From DQG towards DQG+T1+T2, one inequality at a time: HAlSe, (6e, 6o)

The model geometry is linear, with these bond lengths in Å: Al–Se 2.12; Al–H 1.57. H is the Coulomb Hamiltonian of 6 electrons in the 6 natural orbitals of a ¹A₁ CASSCF/cc-pVDZ solution, with 21 inner orbitals (12 a₁, 1 a₂, 4 b₁, 4 b₂) kept full. This finite model is defined by its integrals in double precision, and its lower bounds say nothing about the continuum.

Orbitals (C2v labels; main atomic weights):
1 (b₁), 2 (b₂): π(Al–Se); Se 4p 81%, Al 3p 18%
3 (a₁): σ(Al–Se); Se 4p 66%, Al 3s 15%
4 (b₁), 5 (b₂): π*(Al–Se); Al 3p 53%, Se 4p 16%, non-valence 31%
6 (a₁): σ*(Al–Se); Al 3s 32%, Se 4p 26%, non-valence 27%

The determinant Φ with occupations |222000⟩ lies at −2642.3380 hartree. E is H's lowest singlet eigenvalue, in millihartree (mEh) from there, and −E will be called the correlation energy. Starting from the DQG lower bound, how much does each short violated inequality of type T1 or T2 buy?

Energy bounds are rounded outwards (lower ones down, upper ones up). The gaps and percentages that follow come from the printed numbers.

⟨H⟩ is linear in the one- and two-electron density matrices (the moments), so its minimum under conditions that every state obeys is a lower bound, here certified in interval arithmetic. The minimizing moments are called the optimum. With annihilators a, occupations n = a†a and their total N, ⟨B†B⟩ ≥ 0 for any linear combination B of monomials aa (D), a†a† (Q) or a†a (G). For aaa (T1) or a†aa (T2), the three-electron terms cancel in ⟨B†B + BB†⟩ ≥ 0. The moments are spin-invariant, and obey the sum rules ⟨X(N − 6)⟩ = ⟨XS_z⟩ = 0 for X = 1 or a†a.

Full CI (55 ¹A₁ functions) gives a state Ψ with the leading weights |222000⟩ 0.950, |121101⟩ 0.0083, |211011⟩ 0.0083, |112110⟩ 0.0080, |022200⟩ 0.0059, |202020⟩ 0.0059 and occupations 1.969, 1.969, 1.960, 0.036, 0.036, 0.030. Ψ proves E ≤ −55.696 and is numerically exact, so a lower bound's gap to that is its own slack. DQG gives E ≥ −60.37, a gap of 8.4% of the correlation energy, and DQG+T1+T2 gives E ≥ −55.908 (0.38%, in 0.2 s). Each step below finds a few monomials that expose a violation in the last optimum, imposes the condition on all their combinations (a small block of its matrix), and minimizes again. Progress is given as a share of the way from DQG to DQG+T1+T2. Moments are uncertified, and those of the DQG optimum include the occupations 1.962, 1.962, 1.961, 0.039, 0.039, 0.037.

Step 1. The optimum violates T2 on orbitals 1 [π(Al–Se)], 3 [σ(Al–Se)], 4 [π*(Al–Se)] and 6 [σ*(Al–Se)]. Take B₁ = a†₃↓a₄↓a₃↑ and B₂ = a†₁↑a₆↑a₃↑ (braces are anticommutators).
rounded mean of | Ψ | DQG
{B₁†, B₁} = n₃↑(1−n₃↓)n₄↓ + (1−n₃↑)n₃↓(1−n₄↓) = n₃↓ − n₃↑n₃↓ + n₃↑n₄↓ − n₃↓n₄↓ | 0.0079 | 0.0056
{B₂†, B₂} = (1−n₁↑)n₃↑n₆↑ + n₁↑(1−n₃↑)(1−n₆↑) | 0.0070 | 0.0002
{B₁†, B₂} = −[n₃↑ + (1−n₃↑)]a†₁↑a†₄↓a₆↑a₃↓ = −a†₁↑a†₄↓a₆↑a₃↓ | 0.0032 | 0.0057
In the last column the cross term's size exceeds the Cauchy–Schwarz limit √(0.0056×0.0002) = 0.0011. For B = B₁ − B₂, ⟨B†B + BB†⟩ = 0.0056 + 0.0002 − 2×0.0057 = −0.0056, against 0.0085 in Ψ. Then E ≥ −60.07, up by 0.30, and 6.7% of the way.

Step 2. The optimum violates T2 on orbitals 2 [π(Al–Se)], 3 [σ(Al–Se)] and 5 [π*(Al–Se)]. Take B₁ = a†₅↓a₃↓a₂↑ and B₂ = a†₃↑a₅↑a₂↑.
rounded mean of | Ψ | after step 1
{B₁†, B₁} = n₂↑n₃↓(1−n₅↓) + (1−n₂↑)(1−n₃↓)n₅↓ = n₅↓ + n₂↑n₃↓ − n₂↑n₅↓ − n₃↓n₅↓ | 0.961 | 0.965
{B₂†, B₂} = n₂↑(1−n₃↑)n₅↑ + (1−n₂↑)n₃↑(1−n₅↑) | 0.004 | 0.002
{B₁†, B₂} = [n₂↑ + (1−n₂↑)]a†₃↑a†₃↓a₅↓a₅↑ = a†₃↑a†₃↓a₅↓a₅↑ | −0.055 | −0.070
In the last column the cross term's size exceeds the Cauchy–Schwarz limit √(0.965×0.002) = 0.044. For B = B₁ + 10B₂, ⟨B†B + BB†⟩ = 0.965 + 100×0.002 − 20×0.070 = −0.235, against 0.261 in Ψ. Then E ≥ −59.85, up by 0.22, and 12% of the way.

Step 3. The optimum violates T2 on orbitals 1, 2 [π(Al–Se)] and 5 [π*(Al–Se)]. Take B₁ = a†₁↓a₂↑a₁↑ and B₂ = a†₅↓a₅↑a₂↑.
rounded mean of | Ψ | after step 2
{B₁†, B₁} = n₁↑(1−n₁↓)n₂↑ + (1−n₁↑)n₁↓(1−n₂↑) = n₁↓ − n₁↑n₁↓ + n₁↑n₂↑ − n₁↓n₂↑ | 0.0068 | 0.0043
{B₂†, B₂} = n₂↑n₅↑(1−n₅↓) + (1−n₂↑)(1−n₅↑)n₅↓ | 0.0007 | −0.0001
{B₁†, B₂} = −[n₂↑ + (1−n₂↑)]a†₁↑a†₅↓a₅↑a₁↓ = −a†₁↑a†₅↓a₅↑a₁↓ | −0.0012 | −0.0035
The last column's −0.0001 for B₂ is already impossible, and the cross term makes it worse. For B = B₁ + B₂, ⟨B†B + BB†⟩ = 0.0043 − 0.0001 − 2×0.0035 = −0.0028, against 0.0051 in Ψ. Then E ≥ −59.74, up by 0.11, and 14% of the way.

Step 4. The optimum violates T1 on orbitals 1 [π(Al–Se)], 3 [σ(Al–Se)] and 4 [π*(Al–Se)]. Take B₁ = a₃↓a₃↑a₁↑ and B₂ = a₄↓a₄↑a₁↑.
rounded mean of | Ψ | after step 3
{B₁†, B₁} = n₁↑n₃↑n₃↓ + (1−n₁↑)(1−n₃↑)(1−n₃↓) = 1 − n₁↑ − n₃↑ − n₃↓ + n₁↑n₃↑ + n₁↑n₃↓ + n₃↑n₃↓ | 0.9609 | 0.9650
{B₂†, B₂} = n₁↑n₄↑n₄↓ + (1−n₁↑)(1−n₄↑)(1−n₄↓) | 0.0038 | 0.0024
{B₁†, B₂} = [n₁↑ + (1−n₁↑)]a†₃↑a†₃↓a₄↓a₄↑ = a†₃↑a†₃↓a₄↓a₄↑ | −0.0551 | −0.0648
In the last column the cross term's size exceeds the Cauchy–Schwarz limit √(0.9650×0.0024) = 0.0481. For B = B₁ + 11B₂, ⟨B†B + BB†⟩ = 0.9650 + 121×0.0024 − 22×0.0648 = −0.1702, against 0.2085 in Ψ. Then E ≥ −59.69, up by 0.05, and 15% of the way.

Step 5. The optimum violates T2 on orbitals 1, 2 [π(Al–Se)] and 4 [π*(Al–Se)]. Take B₁ = a†₂↓a₂↑a₁↑ and B₂ = a†₄↓a₄↑a₁↑.
rounded mean of | Ψ | after step 4
{B₁†, B₁} = n₁↑n₂↑(1−n₂↓) + (1−n₁↑)(1−n₂↑)n₂↓ = n₂↓ + n₁↑n₂↑ − n₁↑n₂↓ − n₂↑n₂↓ | 0.0068 | 0.0046
{B₂†, B₂} = n₁↑n₄↑(1−n₄↓) + (1−n₁↑)(1−n₄↑)n₄↓ | 0.0007 | 0.0000
{B₁†, B₂} = [n₁↑ + (1−n₁↑)]a†₂↑a†₄↓a₄↑a₂↓ = a†₂↑a†₄↓a₄↑a₂↓ | 0.0012 | 0.0033
In the last column B₂ has a mean square of about zero, which by Cauchy–Schwarz leaves no room for such a cross term. For B = B₁ − 2B₂, ⟨B†B + BB†⟩ = 0.0046 + 4×0.0000 − 4×0.0033 = −0.0086, against 0.0048 in Ψ. Then E ≥ −59.58, up by 0.11, and 18% of the way.

Step 6. The optimum violates T1 on orbitals 1, 2 [π(Al–Se)], 3 [σ(Al–Se)], 4, 5 [π*(Al–Se)] and 6 [σ*(Al–Se)]. Take B₁ = a₆↑a₅↓a₂↑, B₂ = a₆↑a₄↓a₁↑ and B₃ = a₆↓a₆↑a₃↑.
rounded mean of | Ψ | after step 5
{B₁†, B₁} = n₂↑n₅↓n₆↑ + (1−n₂↑)(1−n₅↓)(1−n₆↑) = 1 − n₂↑ − n₅↓ − n₆↑ + n₂↑n₅↓ + n₂↑n₆↑ + n₅↓n₆↑ | 0.0090 | 0.0113
{B₂†, B₂} = n₁↑n₄↓n₆↑ + (1−n₁↑)(1−n₄↓)(1−n₆↑) | 0.0090 | 0.0093
{B₃†, B₃} = n₃↑n₆↑n₆↓ + (1−n₃↑)(1−n₆↑)(1−n₆↓) | 0.0072 | 0.0048
{B₁†, B₂} = [n₆↑ + (1−n₆↑)]a†₂↑a†₅↓a₄↓a₁↑ = a†₂↑a†₅↓a₄↓a₁↑ | −0.0009 | −0.0022
{B₁†, B₃} = −[n₆↑ + (1−n₆↑)]a†₂↑a†₅↓a₆↓a₃↑ = −a†₂↑a†₅↓a₆↓a₃↑ | −0.0039 | −0.0068
{B₂†, B₃} = −[n₆↑ + (1−n₆↑)]a†₁↑a†₄↓a₆↓a₃↑ = −a†₁↑a†₄↓a₆↓a₃↑ | −0.0039 | −0.0069
For B = B₁ + B₂ + B₃, the last column gives ⟨B†B + BB†⟩ = 0.0113 + 0.0093 + 0.0048 − 2×0.0022 − 2×0.0068 − 2×0.0069 = −0.0064, against 0.0078 in Ψ. Then E ≥ −59.02, up by 0.56, and 30% of the way.

Step 7. The optimum violates T2 on orbitals 2 [π(Al–Se)], 3 [σ(Al–Se)], 5 [π*(Al–Se)] and 6 [σ*(Al–Se)]. Take B₁ = a†₆↓a₅↓a₃↑ and B₂ = a†₃↓a₃↑a₂↓.
rounded mean of | Ψ | after step 6
{B₁†, B₁} = n₃↑n₅↓(1−n₆↓) + (1−n₃↑)(1−n₅↓)n₆↓ = n₆↓ + n₃↑n₅↓ − n₃↑n₆↓ − n₅↓n₆↓ | 0.0153 | 0.0149
{B₂†, B₂} = n₂↓n₃↑(1−n₃↓) + (1−n₂↓)(1−n₃↑)n₃↓ | 0.0095 | 0.0087
{B₁†, B₂} = −[n₃↑ + (1−n₃↑)]a†₃↓a†₅↓a₆↓a₂↓ = −a†₃↓a†₅↓a₆↓a₂↓ | −0.0114 | −0.0131
In the last column the cross term's size exceeds the Cauchy–Schwarz limit √(0.0149×0.0087) = 0.0114. For B = B₁ + B₂, ⟨B†B + BB†⟩ = 0.0149 + 0.0087 − 2×0.0131 = −0.0026, against 0.0020 in Ψ. Then E ≥ −58.90, up by 0.12, and 33% of the way.

Step 8. The optimum violates T1 on orbitals 3 [σ(Al–Se)], 4, 5 [π*(Al–Se)] and 6 [σ*(Al–Se)]. Take B₁ = a₆↑a₅↓a₅↑, B₂ = a₆↑a₄↓a₄↑ and B₃ = a₆↑a₃↓a₃↑.
rounded mean of | Ψ | after step 7
{B₁†, B₁} = n₅↑n₅↓n₆↑ + (1−n₅↑)(1−n₅↓)(1−n₆↑) = 1 − n₅↑ − n₅↓ − n₆↑ + n₅↑n₅↓ + n₅↑n₆↑ + n₅↓n₆↑ | 0.9637 | 0.9611
{B₂†, B₂} = n₄↑n₄↓n₆↑ + (1−n₄↑)(1−n₄↓)(1−n₆↑) | 0.9637 | 0.9609
{B₃†, B₃} = n₃↑n₃↓n₆↑ + (1−n₃↑)(1−n₃↓)(1−n₆↑) | 0.0072 | 0.0068
{B₁†, B₂} = [n₆↑ + (1−n₆↑)]a†₅↑a†₅↓a₄↓a₄↑ = a†₅↑a†₅↓a₄↓a₄↑ | 0.0046 | 0.0048
{B₁†, B₃} = [n₆↑ + (1−n₆↑)]a†₅↑a†₅↓a₃↓a₃↑ = a†₅↑a†₅↓a₃↓a₃↑ | −0.0551 | −0.0651
{B₂†, B₃} = [n₆↑ + (1−n₆↑)]a†₄↑a†₄↓a₃↓a₃↑ = a†₄↑a†₄↓a₃↓a₃↑ | −0.0551 | −0.0642
For B = B₁ + B₂ + 12B₃, the last column gives ⟨B†B + BB†⟩ = 0.9611 + 0.9609 + 144×0.0068 + 2×0.0048 − 24×0.0651 − 24×0.0642 = −0.1924, against 0.3286 in Ψ. Then E ≥ −58.81, up by 0.09, and 35% of the way.

Some later steps, taken in the same way:
step | type | the block's lowest eigenvalue | E ≥ | of the way | gap over −E
10 | T2 | −0.00078 | −58.59 | 40% | 5.2%
15 | T1 | −0.00088 | −58.35 | 45% | 4.8%
20 | T2 | −0.00054 | −58.06 | 52% | 4.2%
30 | T2 | −0.00020 | −57.68 | 60% | 3.6%
40 | T2 | −0.00019 | −57.41 | 66% | 3.1%

At step 10, withdrawing the block of step 1, 2, 3, 4, 5, 6, 7 or 8 would cost under 0.01, under 0.01, 0.01, 0.04, 0.01, 0.13, 0.25 or 0.25 mEh. After step 40, the whole matrices still have an eigenvalue of −0.00085 in T1 and −0.0014 in T2.